Casimir inequalities for a spin-½ Heisenberg branched chain with four sites and three pendant spins per cell

Each cell n ∈ ℤ has spins aₙ, bₙ, cₙ and dₙ of length ½ (ħ = 1), and

H = Σₙ [2 (aₙ·bₙ + bₙ·cₙ + bₙ·dₙ) + bₙ·bₙ₊₁].

Bound the ground-state energy per cell, e, in exact rationals by adding angular momenta.

Bounds and percentage ranges are rounded outwards (lower ends down, upper ends up), but a fraction's decimal after ≈ is rounded to the nearest. The gap and percentages come from the printed bounds.

Averaged over n, let x = ⟨aₙ·bₙ + bₙ·cₙ + bₙ·dₙ⟩/3 and y = ⟨bₙ·bₙ₊₁⟩, so that e = 6x + y. A block here is two groups of spins, with one coupling inside each and one between them. The pairs in a group of total length A add up to [A(A + 1) − Σs(s + 1)]/2, and groups of lengths A ≥ B have a scalar product in [−B(A + 1), AB]. A block's lowest level, averaged over its images under the lattice's symmetries, is a linear inequality on the means, and a linear program combines these.

Single bonds give x ≥ −3/4 and y ≥ −3/4, so e ≥ −9/2 − 3/4 = −21/4 = −5.25.

Blocks of three spins:
- b₁·(a₁ + c₁) ≥ −½×(1 + 1), so x ≥ −1/2 (the last optimum had −3/4).
- b₁·(c₁ + b₂) ≥ −½×(1 + 1), so x + y ≥ −1 (was −3/2).
Then e = 5x + (x + y) ≥ −5/2 − 1 = −7/2 = −3.5. An optimal point is x = −1/2, y = −1/2.

Blocks of four spins:
- b₁·(a₁ + c₁ + d₁) ≥ −½×(3/2 + 1), so x ≥ −5/12 (was −1/2).
- b₂·(b₁ + a₂ + b₃) ≥ −½×(3/2 + 1), so x + 2y ≥ −5/4 (was −3/2).
Then e = (11/2)x + (1/2)(x + 2y) ≥ −55/24 − 5/8 = −35/12 ≈ −2.9167. An optimal point is x = −5/12, y = −5/12.

Blocks of five spins:
- b₁·(a₁ + c₁ + d₁ + b₂) ≥ −½×(2 + 1), so 3x + y ≥ −3/2 (was −5/3).
Then e = 3x + (3x + y) ≥ −5/4 − 3/2 = −11/4 = −2.75. An optimal point is x = −5/12, y = −1/4. Such blocks of six gain nothing in x and y alone.

All two-group blocks of up to six among nine consecutive spins (ordered a₁, b₁, c₁, d₁, a₂, …), with 10 unknowns, stay at −11/4.

From above, take products of blocks in which two groups at full length are coupled to their least total spin. The projection theorem gives the moments, and a bond between blocks has their product. Periods of 1 and 2 cells were searched.
- Single spins, repeated every two cells: point a₁, c₁, d₁, b₂ up and b₁, a₂, c₂, d₂ down. Then x = −1/4 and y = −1/4, so e ≤ −7/4 = −1.75.
- Pairs: nothing lower was found.
- Up to five spins, repeated every two cells: couple a₁ + c₁ + d₁ (spin 3/2) with b₁ to total spin 1, pointing up, so that, for example, ⟨a₁·b₁⟩ = −5/12, ⟨aᶻ₁⟩ = 5/12 and ⟨bᶻ₁⟩ = −1/4; likewise a₂ + c₂ + d₂ with b₂, pointing down. Then x = −5/12 and y = −1/16, so e ≤ −41/16 = −2.5625.

Numerically, locally translation-invariant density matrices on 11 spins certify e ≥ −2.634 (0.9 s for the best cluster tried), and a matrix-product state of bond dimension 32 certifies e ≤ −2.621 (2 s). The gap between the rational bounds −11/4 and −41/16 is 0.188, about 7.2% of |e| ≈ 2.621. By the numerical bounds, the rational lower bound's own error is 61 to 69% of that gap.

The matrix-product state has x = −0.411 and y = −0.155 (uncertified). Its excess over −11/4 is the sum of each inequality's slack times its multiplier:

inequality | slack | multiplier | product
x ≥ −5/12 | 0.006 | 3 | 0.018
3x + y ≥ −3/2 | 0.112 | 1 | 0.112

These products, from the rounded means, add up to 0.130.

With coupling J on the y bonds, e = 6x + Jy. Other blocks then matter too:
- b₂·(b₁ + a₂ + c₂ + d₂ + b₃) ≥ −½×(5/2 + 1), so 3x + 2y ≥ −7/4.

J | optimal x, y | e ≥
0 to 4 | −5/12, −1/4 | −5/2 − (1/4)J
4 to 8 | −1/4, −1/2 | −3/2 − (1/2)J